Supersymmetric fermions on a graph of six sites and nine bonds

Spinless fermions may not occupy both ends of a bond, and the bonds are 1–2, 1–3, 2–3, 2–4, 3–4, 3–5, 3–6, 4–6, 5–6. Pᵢ projects on the states with all neighbours of i empty, and H = Σᵢ λᵢ²Pᵢ + Σ λᵢλⱼ(Pᵢc†ᵢcⱼPⱼ + h.c.), the second sum over bonds. Find the lowest eigenvalue E₀, and the particle numbers N at which it occurs, for
  (a) λ = (1, 1, 2, 1, 1, 1)
  (b) λ = (1, 1, 1, 1, 1, 2)
  (c) λ = (1, 3, 1, 1, 1, 3)
  (d) λ = (2, 1, 3, 3, 2, 1)

(a) Q = Σ λᵢcᵢPᵢ has Q² = 0 and QQ† + Q†Q = H. So H ≥ 0, and Q pairs every state of positive energy with one of the other parity. Counting configurations by N gives Witten's index 1 − 6 + 6 − 1 = 0, which decides nothing. With kets listing the occupied sites, created in ascending order, Q|i⟩ = λᵢ|∅⟩ and
  Q|14⟩ = −|1⟩ + |4⟩; Q|15⟩ = −|1⟩ + |5⟩; Q|16⟩ = −|1⟩ + |6⟩; Q|25⟩ = −|2⟩ + |5⟩; Q|26⟩ = −|2⟩ + |6⟩; Q|45⟩ = −|4⟩ + |5⟩
  Q|145⟩ = |14⟩ − |15⟩ + |45⟩
On N = 1 to 3, Q has the ranks 1, 4, 1, whatever the λ, as rescaling each ket by the product of its λᵢ shows. A sector has as many zero-energy states as configurations, minus the ranks of Q into it and out of it. At N = 1 the number of zero-energy states is 6 − 1 − 4 = 1, namely 2|1⟩ + 2|2⟩ − 5|3⟩ + 2|4⟩ + 2|5⟩ + 2|6⟩. On that state Q gives the coefficients 2 + 2 − 10 + 2 + 2 + 2 on |∅⟩, and Q† gives −2 + 2 on |14⟩, −2 + 2 on |15⟩, −2 + 2 on |16⟩, −2 + 2 on |25⟩, −2 + 2 on |26⟩, −2 + 2 on |45⟩. All these sums vanish. At N = 2 the number of zero-energy states is 6 − 4 − 1 = 1, namely |14⟩ + 2|15⟩ − 3|16⟩ − 3|25⟩ + 3|26⟩ + |45⟩. On that state Q gives the coefficients −1 − 2 + 3 on |1⟩, 3 − 3 on |2⟩, 1 − 1 on |4⟩, 2 − 3 + 1 on |5⟩, −3 + 3 on |6⟩, and Q† gives 1 − 2 + 1 on |145⟩. All these sums vanish. So E₀ = 0, and it occurs only at N = 1 and 2.

(b) Now
  Q|14⟩ = −|1⟩ + |4⟩; Q|15⟩ = −|1⟩ + |5⟩; Q|16⟩ = −2|1⟩ + |6⟩; Q|25⟩ = −|2⟩ + |5⟩; Q|26⟩ = −2|2⟩ + |6⟩; Q|45⟩ = −|4⟩ + |5⟩
  Q|145⟩ = |14⟩ − |15⟩ + |45⟩
On N = 1 to 3, Q has the ranks 1, 4, 1. At N = 1 the number of zero-energy states is 6 − 1 − 4 = 1, namely |1⟩ + |2⟩ − 8|3⟩ + |4⟩ + |5⟩ + 2|6⟩. On that state Q gives the coefficients 1 + 1 − 8 + 1 + 1 + 4 on |∅⟩, and Q† gives −1 + 1 on |14⟩, −1 + 1 on |15⟩, −2 + 2 on |16⟩, −1 + 1 on |25⟩, −2 + 2 on |26⟩, −1 + 1 on |45⟩. All these sums vanish. At N = 2 the number of zero-energy states is 6 − 4 − 1 = 1, namely 2|14⟩ + 4|15⟩ − 3|16⟩ − 6|25⟩ + 3|26⟩ + 2|45⟩. On that state Q gives the coefficients −2 − 4 + 6 on |1⟩, 6 − 6 on |2⟩, 2 − 2 on |4⟩, 4 − 6 + 2 on |5⟩, −3 + 3 on |6⟩, and Q† gives 2 − 4 + 2 on |145⟩. All these sums vanish. So E₀ = 0, and it occurs only at N = 1 and 2.

(c) Now
  Q|14⟩ = −|1⟩ + |4⟩; Q|15⟩ = −|1⟩ + |5⟩; Q|16⟩ = −3|1⟩ + |6⟩; Q|25⟩ = −|2⟩ + 3|5⟩; Q|26⟩ = −3|2⟩ + 3|6⟩; Q|45⟩ = −|4⟩ + |5⟩
  Q|145⟩ = |14⟩ − |15⟩ + |45⟩
On N = 1 to 3, Q has the ranks 1, 4, 1. At N = 1 the number of zero-energy states is 6 − 1 − 4 = 1, namely |1⟩ + 3|2⟩ − 21|3⟩ + |4⟩ + |5⟩ + 3|6⟩. On that state Q gives the coefficients 1 + 9 − 21 + 1 + 1 + 9 on |∅⟩, and Q† gives −1 + 1 on |14⟩, −1 + 1 on |15⟩, −3 + 3 on |16⟩, −3 + 3 on |25⟩, −9 + 9 on |26⟩, −1 + 1 on |45⟩. All these sums vanish. At N = 2 the number of zero-energy states is 6 − 4 − 1 = 1, namely 3|14⟩ + 6|15⟩ − 3|16⟩ − 3|25⟩ + |26⟩ + 3|45⟩. On that state Q gives the coefficients −3 − 6 + 9 on |1⟩, 3 − 3 on |2⟩, 3 − 3 on |4⟩, 6 − 9 + 3 on |5⟩, −3 + 3 on |6⟩, and Q† gives 3 − 6 + 3 on |145⟩. All these sums vanish. So E₀ = 0, and it occurs only at N = 1 and 2.

(d) Now
  Q|14⟩ = −3|1⟩ + 2|4⟩; Q|15⟩ = −2|1⟩ + 2|5⟩; Q|16⟩ = −|1⟩ + 2|6⟩; Q|25⟩ = −2|2⟩ + |5⟩; Q|26⟩ = −|2⟩ + |6⟩; Q|45⟩ = −2|4⟩ + 3|5⟩
  Q|145⟩ = 2|14⟩ − 3|15⟩ + 2|45⟩
On N = 1 to 3, Q has the ranks 1, 4, 1. At N = 1 the number of zero-energy states is 6 − 1 − 4 = 1, namely 6|1⟩ + 3|2⟩ − 19|3⟩ + 9|4⟩ + 6|5⟩ + 3|6⟩. On that state Q gives the coefficients 12 + 3 − 57 + 27 + 12 + 3 on |∅⟩, and Q† gives −18 + 18 on |14⟩, −12 + 12 on |15⟩, −6 + 6 on |16⟩, −6 + 6 on |25⟩, −3 + 3 on |26⟩, −18 + 18 on |45⟩. All these sums vanish. At N = 2 the number of zero-energy states is 6 − 4 − 1 = 1, namely 3|14⟩ + 4|15⟩ − 17|16⟩ − 17|25⟩ + 34|26⟩ + 3|45⟩. On that state Q gives the coefficients −9 − 8 + 17 on |1⟩, 34 − 34 on |2⟩, 6 − 6 on |4⟩, 8 − 17 + 9 on |5⟩, −34 + 34 on |6⟩, and Q† gives 6 − 12 + 6 on |145⟩. All these sums vanish. So E₀ = 0, and it occurs only at N = 1 and 2.